Bounding an observable with 2-RDM conditions: 5 electrons in 6 orbitals of the radical cation of vinylsilane

C₂H₆Si⁺, the radical cation of vinylsilane (SMILES C=C[SiH3], with its heavy atoms numbered from the left). Bond lengths in Å: C1–C2 1.29; C2–Si 2.03; C1–H5 1.09. We keep 5 electrons in 6 localized ROHF/cc-pVDZ orbitals of the doublet, and freeze the other 26. Filled in the mean field: 1 = σ(C1–H5), 2 = σ(C2–Si). Half filled: 3 = π(C1–C2). Empty: 4 = π*(C1–C2), 5 = σ*(C2–Si), 6 = σ*(C1–H5).

H = Σ h_pq E_pq + ½ Σ (pq|rs)(E_pq E_rs − δ_qr E_ps), where E_pq = a_p†a_q + b_p†b_q, and a and b annihilate up and down electrons. Our bounds are for this finite model, defined by these rounded integrals, with h_pq = h_qp, (pq|rs) = (qp|rs) = (rs|pq) and all others zero. Repulsion integrals under 15 were replaced by their mean field. All energies are in millihartree.
h11 = −2508, h22 = −2244, h33 = −2170, h44 = −1953, h55 = −1303, h66 = −1594, h12 = 57, h13 = −10, h14 = −23, h15 = −25, h16 = −166, h23 = −49, h24 = −3, h25 = −239, h26 = 20, h34 = −20, h35 = 70, h36 = 28, h45 = −11, h46 = 20, h56 = 1
(11|11) = 704, (11|22) = 250, (11|33) = 379, (11|44) = 403, (11|55) = 184, (11|66) = 639, (22|22) = 582, (22|33) = 388, (22|44) = 412, (22|55) = 406, (22|66) = 249, (33|33) = 446, (33|44) = 461, (33|55) = 279, (33|66) = 367, (44|44) = 507, (44|55) = 289, (44|66) = 390, (55|55) = 382, (55|66) = 183, (66|66) = 639
(13|13) = 23, (14|14) = 26, (16|16) = 151, (23|23) = 33, (24|24) = 34, (25|25) = 83, (34|34) = 122, (36|36) = 15, (46|46) = 16
(11|13) = −34, (11|14) = 23, (11|15) = 25, (11|16) = 16, (11|23) = 37, (11|24) = 28, (11|25) = 39, (11|26) = −25, (11|34) = 104, (11|35) = −16, (22|13) = 19, (22|16) = 40, (22|23) = −40, (22|24) = −39, (22|25) = 86, (22|26) = 30, (22|34) = −86, (22|35) = −19, (22|36) = −17, (22|56) = 17, (33|16) = 71, (33|23) = 15, (33|25) = 74, (33|35) = −24, (44|16) = 85, (44|23) = 19, (44|25) = 90, (44|35) = −25, (55|16) = 24, (55|23) = −34, (55|24) = −20, (55|25) = 16, (55|26) = 20, (55|34) = −60, (66|13) = −34, (66|14) = 16, (66|15) = 22, (66|23) = 34, (66|24) = 27, (66|25) = 39, (66|26) = −25, (66|34) = 98, (66|35) = −15
(13|14) = 16, (14|34) = 16, (14|46) = 17, (16|34) = 35, (16|36) = −21, (23|34) = 29, (24|34) = 29, (25|34) = −33, (25|35) = −21, (26|34) = −16

We want two-sided bounds on A = n4 + n5 + n6, the number of electrons excited into π*(C1–C2), σ*(C2–Si) and σ*(C1–H5), in the lowest doublet. Which conditions matter for it? The variational 2-RDM (two-electron reduced density matrix) lower bound, or bootstrap, is a semidefinite program. Its unknowns are the one- and two-body moments (expectation values), and it minimizes ⟨H⟩ under conditions that the true state meets. The moments that it finds, the minimizer, need not be those of any state. They can be taken real, and averaged over spin rotations. For an open shell, averaging over rotations makes the program smaller but the bound weaker. We start with the sum rules ⟨N⟩ = 5, ⟨E_pq N⟩ = 5⟨E_pq⟩ and ⟨S²⟩ = ¾, and with ⟨O†O⟩ ≥ 0 for every O that removes two electrons (the P condition), adds two (Q) or moves one (G). To bound A, we minimize ⟨A⟩ or ⟨−A⟩ instead, with the ceiling ⟨H⟩ ≤ −7939.17, which is just above the energy of CISD (up to two electrons moved from 221000). We build several such CI states with the help of the exact eigenvector, and pick one with a small error. At each step we try further conditions, going on to larger ones, up to a limit, if none gains much. We shortlist them by their results, and from that list keep the cheapest that narrows the range at least nine tenths as much as the best. Tables also give the gain in the energy bound.

For orbital 1, say, α1 = a1†a1, β1 = b1†b1, α1′ = 1 − α1, n1 = E11, m1 = 2 − n1, q1 = n1 − 1, S1 is its spin, and z1, s1 and d1 project on zero, single and double occupation. A configuration lists the number of electrons in each orbital. We compare with a trial state, here the lowest doublet eigenvector, at −7939.654. Its main configurations, with their weights rounded down, are 221000 96.8%, 021002 0.69%, 211100 0.55%, 212000 0.50%, 201020 0.41%, 210110 0.21%. Numbers are computed in floating point unless they are called proved. Proved bounds are rounded outwards. Unproved energies and gains can be off by 1 in their last digit, as we round them so that they add up. Working uses the printed numbers, an expectation value given without working uses the unrounded moments, and a 0 may be a small number rounded.

The trial state has ⟨A⟩ = 0.0452. Adding λA to H, made Hermitian, would change its energy by λ⟨A⟩ − ½χλ² to second order, with χ = 0.152 per hartree. So actual states with a small extra energy g can shift ⟨A⟩ by about √(2χg). P, Q and G bound the energy by −7946.528, which is g = 7.358 below the ceiling, and that suggests a range of ±0.0473. Diagonalizing H + λA for all λ shows that actual doublet states within that g shift it by −0.0344 and +0.0620 at most.

Step 1. The range is 0.0171 to 0.1346, a width of 0.1175. We always look at the end that is further from the trial state's value. Here that is the upper end, the minimizer of ⟨−A⟩. We show a few of the moments, rounded, in units of 10⁻⁴. We mostly pick ones that differ a lot from the trial state's, or that A or a test below depends on.
moment | meaning | trial state | minimizer
d4 | π*(C1–C2) doubly occupied | 38 | 277
n4 | electrons in π*(C1–C2) | 172 | 711
n5 | electrons in σ*(C2–Si) | 117 | 312
n6 | electrons in σ*(C1–H5) | 163 | 324
m1n4 | holes in σ(C1–H5) times electrons in π*(C1–C2) | 43 | 548
E43 | an electron from π(C1–C2) to π*(C1–C2) | −155 | −621
E61² | a pair from σ(C1–H5) to σ*(C1–H5) | −1678 | −2283
Against the trial state, the minimizer changes the terms of H that move no electrons by +52.97. Among the others, it saves most on moving a pair from σ(C1–H5) to σ*(C1–H5) (−9.14), then an electron from π(C1–C2) to π*(C1–C2) (−6.03), then a pair from σ(C2–Si) to σ*(C2–Si) (−5.88).

In the first two steps we search separately for broken equations ⟨[H, E_pq]⟩ = 0, and may reserve a numbered test for one of them, even if other kinds of test promise more. To find the other numbered tests, we scan thousands of simple inequalities at the minimizer, and pick a few that it breaks, favouring short ones with a large estimated gain.

(1) An eigenstate's energy doesn't change to first order when π(C1–C2) is rotated into π*(C1–C2), so ⟨[H, E43]⟩ = 0. We write out the commutator's largest terms, with the moments as plain numbers, and add the others last.
⟨[H, E43]⟩ = ⟨568 E43 − 259 E43m3 − 86 m2n4 + 86 m2 + 58 E32n3 + 33 E32E43 + 96 m1n4 + …⟩ = 568(−0.0621) − 259(−0.048) − 86(0.0856) + 86(0.0843) + 58(0.1179) + 33(−0.1842) + 96(0.0548) + 6.86 ≈ −10.07, which is impossible.

Erdahl's T1 condition is ⟨O†O + OO†⟩ ≥ 0 for any sum O of products of three annihilators. The three-body terms cancel.
(2) This tests the amplitude for moving an electron from π(C1–C2) to π*(C1–C2) with the T1 operators u = a1b4a6, v = a1b3a6 and w = a3b4a6, writing (u,v) for ⟨u†v + vu†⟩.
(u,u) = ⟨α1β4α6 + α1′β4′α6′⟩ = ⟨½ m1 − ¼ m1n4 − ¼ m1n6 + ¼ n4n6 − ⅓ S1·S4 + ⅓ S1·S6 − ⅓ S4·S6⟩ = ½(459) − ¼(548) − ¼(611) + ¼(249) − ⅓(−15) + ⅓(−8) − ⅓(−9) ≈ 7.3
(v,v) = ⟨α1β3α6 + α1′β3′α6′⟩ = ⟨¼ m1 + ¼ n6 − ¼ m1q3 − ¼ m1n6 + ¼ q3n6 − ⅓ S1·S3 + ⅓ S1·S6 − ⅓ S3·S6⟩ = ¼(459) + ¼(324) − ¼(−38) − ¼(611) + ¼(−58) − ⅓(23) + ⅓(−8) − ⅓(26) = 19
(w,w) = ⟨α3β4α6 + α3′β4′α6′⟩ = ⟨½ − ½ q3 − ¼ n4 − ¼ n6 + ¼ q3n4 + ¼ q3n6 + ¼ n4n6 − ⅓ S3·S4 + ⅓ S3·S6 − ⅓ S4·S6⟩ = 5000 − ½(−44) − ¼(711) − ¼(324) + ¼(−342) + ¼(−58) + ¼(249) − ⅓(−30) + ⅓(26) − ⅓(−9) ≈ 4747
(u,v) = ⟨−b4†b3α1′ + b4†b3α6⟩ = ⟨−⅓ E43m1 + ⅓ E43n6 + ⅙ E41E13 + ⅙ E63E46⟩ = −⅓(66) + ⅓(−105) + ⅙(−35) + ⅙(37) ≈ −57
(u,w) = ⟨−a3†a1 + a3†a1β4 + a3†a1α6⟩ = ⟨−½ E31 + ⅓ E31n4 + ⅙ E31n6 + ⅙ E41E34 − ⅙ E61E36⟩ = −½(689) + ⅓(−33) + ⅙(34) + ⅙(24) − ⅙(−17) = −343
(v,w) = ⟨a3†b4†b3a1⟩ = ⟨⅙ E41 + ⅙ E41q3 + ⅓ E31E43⟩ = ⅙(−13) + ⅙(11) + ⅓(283) = 94
For O = 16u + 11v + w, (O,O) = 256(7.3) + 121(19) + 4747 + 352(−57) + 32(−343) + 22(94) ≈ −20057, which is impossible. The trial state gives 1518.

(3) The spin of σ(C2–Si) can couple to π*(C1–C2) only while that holds one electron, and S2·S4 is −¾ in a singlet and ¼ in a triplet. So S2·S4 ≤ ¼ s4.
⟨¼ s4 − S2·S4⟩ = ¼(156) − 57 = −18, which is impossible. The trial state gives 11.5.

T2 is like T1, but for products of a creator followed by two annihilators. Braces limit O to some orbitals. Three sets in braces give the orbitals for each of O's three factors. We can ask that a few orbitals have a positive reduced density matrix, with only the electron numbers and spins that the other orbitals can complete. Its higher moments are new unknowns, shared with any other condition on those orbitals. A triangle inequality says that the probabilities of an occupation pattern on three spin orbitals and of its opposite have a nonnegative sum. The Brillouin conditions are ⟨[H, E_pq]⟩ = 0, which holds in any eigenstate.
A condition's cost is its number of Lagrange multipliers: one for an equation or inequality, and r(r + 1)/2 for each spin block with r rows, which makes 2034 for P, Q and G.
To search for good orbitals for a type of condition, we estimate the gains of many choices for the end that we look at, solve with up to three of the most promising, and list the best for that end. Other candidates may just take the orbitals of a numbered test. In all we solve with 18 conditions, and list 10.
condition | cost | energy gain | least ⟨A⟩ | greatest ⟨A⟩ | width
(3) alone | 1 | 0.037 | 0.0171 | 0.1344 | 0.1173
(1) alone | 1 | 0.000 | 0.0172 | 0.1337 | 0.1165
(2) alone | 1 | 0.364 | 0.0171 | 0.1290 | 0.1119
Brillouin conditions | 15 | 0.000 | 0.0174 | 0.1328 | 0.1154
T1 on {6}{1,3}{3,4} | 34 | 0.551 | 0.0174 | 0.1272 | 0.1098
T2 on {2,4} | 39 | 0.025 | 0.0171 | 0.1343 | 0.1172
density matrix of {1,2,6} | 104 | 0.935 | 0.0181 | 0.1259 | 0.1078
T2 on {2,3,4}†{6}{1,3,4} | 216 | 0.438 | 0.0175 | 0.1304 | 0.1129
T1 on {1,6}{3,6}{1,2,4} | 218 | 1.152 | 0.0178 | 0.1192 | 0.1014
all triangle inequalities | 440 | 0.039 | 0.0177 | 0.1345 | 0.1168
The Brillouin conditions close 0% of the energy gap, and 2% of the range. We keep T1 on {1,6}{3,6}{1,2,4}.

Step 2. We look at the upper end, the minimizer of ⟨−A⟩.
moment | meaning | trial state | minimizer
d6 | σ*(C1–H5) doubly occupied | 73 | 134
m2 | holes in σ(C2–Si) | 266 | 769
n4 | electrons in π*(C1–C2) | 172 | 573
n5 | electrons in σ*(C2–Si) | 117 | 324
n6 | electrons in σ*(C1–H5) | 163 | 296

(4) This tests the amplitude for moving an electron from σ(C1–H5) to σ(C2–Si) with the T2 operators u = b6†a2a6, v = b6†a1a6 and w = b3†a2a6.
(u,u) = ⟨α2α6β6′ + α2′α6′β6⟩ = ⟨½ n6 − d6 + ⅔ S2·S6⟩ = ½(296) − 134 + ⅔(−10) ≈ 7.3
(v,v) = ⟨α1α6β6′ + α1′α6′β6⟩ = ⟨½ n6 − d6 + ⅔ S1·S6⟩ = ½(296) − 134 + ⅔(−12) = 6
(w,w) = ⟨α2β3′α6 + α2′β3α6′⟩ = ⟨¼ m2 + ¼ n6 + ¼ m2q3 − ¼ m2n6 − ¼ q3n6 + ⅓ S2·S3 + ⅓ S2·S6 + ⅓ S3·S6⟩ = ¼(769) + ¼(296) + ¼(19) − ¼(228) − ¼(−50) + ⅓(−106) + ⅓(−10) + ⅓(4) ≈ 189
(u,v) = ⟨a2†a1α6 − a2†a1β6⟩ = ⟨−⅙ E21n6 − ⅓ E61E26⟩ = −⅙(−4) − ⅓(−40) = 14
(u,w) = ⟨b6†b3α2′ − b6†b3α6⟩ = ⟨−½ E63n6 + ⅓ E63m2 − ⅙ E62E23⟩ = −½(4) + ⅓(−242) − ⅙(−211) = −47.5
(v,w) = ⟨−a2†b6†b3a1⟩ = ⟨−⅓ E21E63 − ⅙ E61E23⟩ = −⅓(−61) − ⅙(123) ≈ −0.2
For O = 5u − 4v + w, (O,O) = 25(7.3) + 16(6) + 189 − 40(14) + 10(−47.5) − 8(−0.2) ≈ −566, which is impossible. The trial state gives 164.

(5) This tests the amplitude for moving a pair from σ(C2–Si) to σ*(C2–Si) with the T1 operators u = a2b2a4, v = a1b2a5 and w = a4a5b5.
(u,u) = ⟨α2β2α4 + α2′β2′α4′⟩ = ⟨½ n4 + z2 − ½ m2n4⟩ = 89
(v,v) = ⟨α1β2α5 + α1′β2′α5′⟩ = ⟨½ n5 + ¼ m1m2 − ¼ m1n5 − ¼ m2n5 − ⅓ S1·S2 + ⅓ S1·S5 − ⅓ S2·S5⟩ = 81
(w,w) = ⟨α4α5β5 + α4′α5′β5′⟩ = ⟨1 − ½ n4 − n5 + d5 + ½ n4n5⟩ = 9635
(u,v) = ⟨a1†a5†a4a2⟩ = ⟨⅙ E12E54 − ⅙ E52E14⟩ = 30
(u,w) = ⟨a5†b5†b2a2⟩ = ⟨½ E52²⟩ = −1008
(v,w) = ⟨−a4†b5†b2a1⟩ = ⟨−⅓ E41E52 − ⅙ E51E42⟩ = 22
For O = 9u − 3v + w, (O,O) = 81(89) + 9(81) + 9635 − 54(30) + 18(−1008) − 6(22) = −2323, which is impossible. The trial state gives 2947.

T2′ extends T2 by letting each of its two squares add its own single annihilators, on any of the same orbitals, to O. Doublet or quartet limits O to that spin. The stability condition is ⟨[O†, [H, O]]⟩ ≥ 0 for every combination O of the E_pq, which keeps N and S and so can't lower the energy.
We solve with 26 conditions, and list 10. From a long list like this one we also drop some at random, but never the best of all for that end.
condition | cost | energy gain | least ⟨A⟩ | greatest ⟨A⟩ | width
(5) alone | 1 | 0.038 | 0.0178 | 0.1189 | 0.1011
(4) with any coefficients | 6 | 0.048 | 0.0180 | 0.1188 | 0.1008
Brillouin conditions | 15 | 0.011 | 0.0181 | 0.1176 | 0.0995
T1 on {2,3}{2,4}{2,3,5} | 101 | 0.220 | 0.0182 | 0.1159 | 0.0977
T1 on {2,5}{4,5}{1,2,4} | 130 | 0.227 | 0.0184 | 0.1180 | 0.0996
stability condition | 666 | 0.000 | 0.0178 | 0.1192 | 0.1014
quartet T2 on {2,3,4,5}†{2,3,4,5}{3,4,5,6} | 820 | 1.231 | 0.0205 | 0.1120 | 0.0915
density matrix of {2,3,4,5} | 846 | 2.505 | 0.0222 | 0.0964 | 0.0742
T1 on {1,2,3,4,5} | 875 | 1.056 | 0.0193 | 0.1082 | 0.0889
T2′ on {2,3,4}†{2,4}{3,4,5} | 981 | 1.041 | 0.0199 | 0.1124 | 0.0925
We keep the density matrix of {2,3,4,5}.

Step 3. We look at the upper end, the minimizer of ⟨−A⟩.
moment | meaning | trial state | minimizer
m2 | holes in σ(C2–Si) | 266 | 645
n4 | electrons in π*(C1–C2) | 172 | 443
n5 | electrons in σ*(C2–Si) | 117 | 244
n6 | electrons in σ*(C1–H5) | 163 | 277
E31E32 | electrons from σ(C1–H5) to π(C1–C2) and from σ(C2–Si) to π(C1–C2) | 1 | 104

(6) This tests the amplitude for moving two electrons from σ(C1–H5) and σ(C2–Si) to π(C1–C2) with the T1 operators u = a1b2a6, v = b1a2a6 and w = a3b3a6.
(u,u) = ⟨α1β2α6 + α1′β2′α6′⟩ = ⟨½ n6 + ¼ m1m2 − ¼ m1n6 − ¼ m2n6 − ⅓ S1·S2 + ⅓ S1·S6 − ⅓ S2·S6⟩ = 18
(v,v) = ⟨β1α2α6 + β1′α2′α6′⟩ = ⟨½ n6 + ¼ m1m2 − ¼ m1n6 − ¼ m2n6 − ⅓ S1·S2 − ⅓ S1·S6 + ⅓ S2·S6⟩ = 17
(w,w) = ⟨α3β3α6 + α3′β3′α6′⟩ = ⟨½ − ½ q3 − ½ s3 + ½ q3n6⟩ = 94
(u,v) = ⟨−a1†b2†b1a2⟩ = ⟨⅔ S1·S2⟩ = 1
(u,w) = ⟨a3†b3†b2a1⟩ = ⟨½ E31E32⟩ = 52
(v,w) = ⟨−a3†b3†b1a2⟩ = ⟨−½ E31E32⟩ = −52
For O = 4u − 4v − 3w, (O,O) = 16(18) + 16(17) + 9(94) − 32(1) − 24(52) + 24(−52) = −1122, which is impossible. The trial state gives 673.

We solve with 25 conditions, and list 10.
condition | cost | energy gain | least ⟨A⟩ | greatest ⟨A⟩ | width
Brillouin conditions | 15 | 0.141 | 0.0228 | 0.0946 | 0.0718
T1 on {6}{1,3}{2,3} | 34 | 0.017 | 0.0222 | 0.0962 | 0.0740
T2′ on {5,6} | 81 | 0.002 | 0.0222 | 0.0964 | 0.0742
T1 on {6}{1,4}{1,2,3,4,6} | 120 | 0.210 | 0.0227 | 0.0946 | 0.0719
T1 on {1,2,3,6} | 220 | 0.179 | 0.0225 | 0.0945 | 0.0720
stability condition | 666 | 0.000 | 0.0222 | 0.0964 | 0.0742
T2′ on {1,2,3,5,6}†{1,6}{1,2,6} | 1395 | 0.925 | 0.0239 | 0.0864 | 0.0625
density matrices of {1,2,3,6} and {1,2,5,6} | 1692 | 2.096 | 0.0271 | 0.0726 | 0.0455
all of T1 | 2695 | 1.426 | 0.0249 | 0.0801 | 0.0552
T2′ on {1,2,3,4,5,6}†{1,2}{1,3,6} | 3546 | 1.476 | 0.0256 | 0.0811 | 0.0555
We keep the density matrices of {1,2,3,6} and {1,2,5,6}.

Step 4. We look at the upper end, the minimizer of ⟨−A⟩.
moment | meaning | trial state | minimizer
m2 | holes in σ(C2–Si) | 266 | 458
n4 | electrons in π*(C1–C2) | 172 | 305
n5 | electrons in σ*(C2–Si) | 117 | 190
n6 | electrons in σ*(C1–H5) | 163 | 232
m1n6 | holes in σ(C1–H5) times electrons in σ*(C1–H5) | 301 | 417

(7) This tests the amplitude for moving an electron from π*(C1–C2) to σ*(C1–H5) with the T1 operators u = a1b2a6, v = a1b2a4 and w = a1a2b4.
(u,u) = ⟨α1β2α6 + α1′β2′α6′⟩ = ⟨½ n6 + ¼ m1m2 − ¼ m1n6 − ¼ m2n6 − ⅓ S1·S2 + ⅓ S1·S6 − ⅓ S2·S6⟩ = 12
(v,v) = ⟨α1β2α4 + α1′β2′α4′⟩ = ⟨½ n4 + ¼ m1m2 − ¼ m1n4 − ¼ m2n4 − ⅓ S1·S2 + ⅓ S1·S4 − ⅓ S2·S4⟩ = 48
(w,w) = ⟨α1α2β4 + α1′α2′β4′⟩ = ⟨½ n4 + ¼ m1m2 − ¼ m1n4 − ¼ m2n4 + ⅓ S1·S2 − ⅓ S1·S4 − ⅓ S2·S4⟩ = 49
(u,v) = ⟨a6†a4 − a6†a4α1′ − a6†a4β2′⟩ = ⟨½ E64 − ⅙ E64m1 − ⅓ E64m2 − ⅙ E61E14 + ⅙ E62E24⟩ = −28
(u,w) = ⟨−a6†b2†b4a2⟩ = ⟨⅙ E64m2 − ⅓ E62E24⟩ = 7
(v,w) = ⟨−a2†b4†b2a4⟩ = ⟨⅔ S2·S4⟩ = 14
For O = 4u + 2v − w, (O,O) = 16(12) + 4(48) + 49 + 16(−28) − 8(7) − 4(14) = −127, which is impossible. The trial state gives 74.

We solve with 25 conditions, and list 10.
condition | cost | energy gain | least ⟨A⟩ | greatest ⟨A⟩ | width
T1 on {1}{2}{4,6} | 13 | 0.021 | 0.0271 | 0.0724 | 0.0453
Brillouin conditions | 15 | 0.031 | 0.0274 | 0.0720 | 0.0446
density matrix of {1,4,6} | 104 | 0.034 | 0.0272 | 0.0721 | 0.0449
T1 on {4,6}{1,3,4}{1,3,6} | 181 | 0.066 | 0.0273 | 0.0718 | 0.0445
density matrix of {1,3,4,6} | 846 | 0.443 | 0.0293 | 0.0677 | 0.0384
density matrix of {1,2,4,6} | 846 | 0.294 | 0.0284 | 0.0692 | 0.0408
T1 on {1,2,3,4,6} | 875 | 0.210 | 0.0279 | 0.0702 | 0.0423
all of T1 | 2695 | 0.297 | 0.0283 | 0.0691 | 0.0408
quartet T2 on {1,2,3,4,6}†{1,3,4,5,6}{2,3,4,5,6} | 2850 | 0.110 | 0.0274 | 0.0710 | 0.0436
doublet T2 on {1,3,4,6}†{3,4,6}{1,2,3,4} | 3240 | 0.078 | 0.0274 | 0.0716 | 0.0442
We keep the density matrix of {1,3,4,6}.

For comparison, we add whole conditions to P, Q and G in place of ours.
condition | cost | energy gap | width | width with the Brillouin conditions too
all of T1 | 2695 | 2.907 | 0.0694 | 0.0683
all of T2′ | 30201 | 0.163 | 0.0287 | 0.0283

For the member of the multiplet with Sz = S, which S₊ annihilates, instead of the average over rotations, P, Q and G alone would cost 5772 and leave an energy gap of 2.350.

For the conditions that we kept, the Lagrange multipliers write A and −A as constants plus terms with nonnegative expectation values (sum-of-squares certificates, too long to print). Rounding them and the trial state, checking in exact arithmetic and rounding the result outwards proves 0.0292 ≤ ⟨A⟩ ≤ 0.0677.